Replacing an exponential by a rational function for an exponential well in three dimensions

(a) A particle in three dimensions has H = −∇² + V with V = −1/r − 40e^(−r) (ħ²/2m = 1). E₀ is its lowest energy with angular momentum ℓ = 3. Enclose E₀ using only rational arithmetic for the lower bound.
(b) As in (a), with V = −1/r − 80e^(−r).
(c) As in (a), with V = −1/r − 150e^(−r).

Bounds are rounded outwards (lower ones down, upper ones up). Gaps and percentages come from the rounded numbers as printed.

(a) Writing ψ = r³Yf(r), with Y a spherical harmonic, makes f a radial function in 9 dimensions, with ∇²f = f″ + 8f′/r and weight r⁸.

For real W(r), integrating ‖f′ + Wf‖² by parts gives H = A†A + U, with A = d/dr + W and U = V + div W − W², where div W = W′ + 8W/r (it is enough to treat f that vanish near r = 0). As A†A ≥ 0, E₀ ≥ inf U, and a number lies under U if the difference can be written with no negative term. Cutting the series of e^r makes the well deeper, so V may be replaced by a rational function under it.

With V ≥ −1/r − 40/(1 + r) and W = 2,
  div W − W² = −4(r − 4)/r
  r(r + 1)(U + 41/4) = 25r²/4 − 75r/4 + 15 = (25/4)(r − 3/2)² + 15/16 ≥ 0
so E₀ ≥ −41/4 = −10.25.

With V ≥ −1/r − 40/(1 + r + r²/2) and W = 9/4,
  div W − W² = −9(9r − 32)/(16r)
  r(r² + 2r + 2)(U + 81/16) = 17r² − 46r + 34 = 17(r − 23/17)² + 49/17 ≥ 0
so E₀ ≥ −81/16 > −5.063.

With V ≥ −1/r − 40/(1 + r + r²/2 + r³/6) and W = 2,
  div W − W² = −4(r − 4)/r
  r(r³ + 3r² + 6r + 6)(U + 21/5) = r⁴/5 + 78r³/5 + 231r²/5 − 744r/5 + 90 = (r − 1)²(r²/5 + 16r + 70) + 8(r − 31/20)² + 39/50 ≥ 0
so E₀ ≥ −21/5 = −4.2.

Upper bound. With the true V, f = e^(−ar) has ⟨H⟩ = a² − a/4 − 40(2a/(2a + 1))⁹, least near a = 2.46. For a = 5/2, E₀ ≤ 25/4 − 5/8 − 40(5/6)⁹ < −2.127.

So −4.200 ≤ E₀ ≤ −2.127, a gap of 34% of the kinetic energy (6.17). Numerically (uncertified) E₀ ≈ −2.1549. On the same scale the lower bounds −10.250, −5.063 and −4.200 miss it by 131%, 47% and 33%, and the upper by 0.45%.

(b) With V ≥ −1/r − 80/(1 + r) and W = 3,
  div W − W² = −3(3r − 8)/r
  r(r + 1)(U + 105/4) = 69r²/4 − 159r/4 + 23 = (69/4)(r − 53/46)² + 37/368 ≥ 0
so E₀ ≥ −105/4 = −26.25.

With V ≥ −1/r − 80/(1 + r + r²/2) and W = 4,
  div W − W² = −16(r − 2)/r
  r(r² + 2r + 2)(U + 88/5) = 8r³/5 + 171r²/5 − 474r/5 + 62 = (r − 5/4)²(8r/5 + 631/25) + (324/25)(r − 95/72)² ≥ 0
so E₀ ≥ −88/5 = −17.6.

With V ≥ −1/r − 80/(1 + r + r²/2 + r³/6) and W = 11/3,
  div W − W² = −11(11r − 24)/(9r)
  r(r³ + 3r² + 6r + 6)(U + 46/3) = 17r⁴/9 + 34r³ + 289r²/3 − 896r/3 + 170 = (r − 1)²(17r²/9 + 340r/9 + 170) + 32r/9 ≥ 0
so E₀ ≥ −46/3 > −15.34.

Upper bound. With the true V, f = e^(−ar) has ⟨H⟩ = a² − a/4 − 80(2a/(2a + 1))⁹, least near a = 3.77. For a = 11/3, E₀ ≤ 121/9 − 11/12 − 80(22/25)⁹ < −12.79.

So −15.34 ≤ E₀ ≤ −12.79, a gap of 18% of the kinetic energy (14.5). Numerically (uncertified) E₀ ≈ −13.032. On the same scale the lower bounds −26.25, −17.60 and −15.34 miss it by 91%, 32% and 16%, and the upper by 1.7%.

(c) With V ≥ −1/r − 150/(1 + r) and W = 4,
  div W − W² = −16(r − 2)/r
  r(r + 1)(U + 485/8) = 357r²/8 − 595r/8 + 31 = (357/8)(r − 5/6)² + 1/96 ≥ 0
so E₀ ≥ −485/8 > −60.7.

With V ≥ −1/r − 150/(1 + r + r²/2) and W = (96r + 1)/(4(r² + 2r + 2)),
  div W − W² = −(6528r³ − 5976r² − 6967r − 64)/(16r(r² + 2r + 2)²)
  (r² + 2r + 2)²(U + 137/3) = 137r⁴/3 + 545r³/3 − 1040r²/3 + 785r/6 + 485/48 = r(r − 3/4)²(137r/3 + 1501/6) + (139/48)(r − 7/4)² + r/4 + 949/768 ≥ 0
so E₀ ≥ −137/3 > −45.7.

With V ≥ −1/r − 150/(1 + r + r²/2 + r³/6) and W = 5,
  div W − W² = −5(5r − 8)/r
  r(r³ + 3r² + 6r + 6)(U + 134/3) = 59r⁴/3 + 98r³ + 235r² − 548r + 234 = (r − 3/4)²(59r²/3 + 255r/2 + 6643/16) + 49r/16 + 117/256 ≥ 0
so E₀ ≥ −134/3 > −44.7.

Upper bound. With the true V, f = e^(−ar) has ⟨H⟩ = a² − a/4 − 150(2a/(2a + 1))⁹, least near a = 5.16. For a = 5, E₀ ≤ 25 − 5/4 − 150(10/11)⁹ < −39.8.

So −44.7 ≤ E₀ ≤ −39.8, a gap of 18% of the kinetic energy (26.9). Numerically (uncertified) E₀ ≈ −40.57. On the same scale the lower bounds −60.7, −45.7 and −44.7 miss it by 75%, 19% and 15%, and the upper by 2.9%.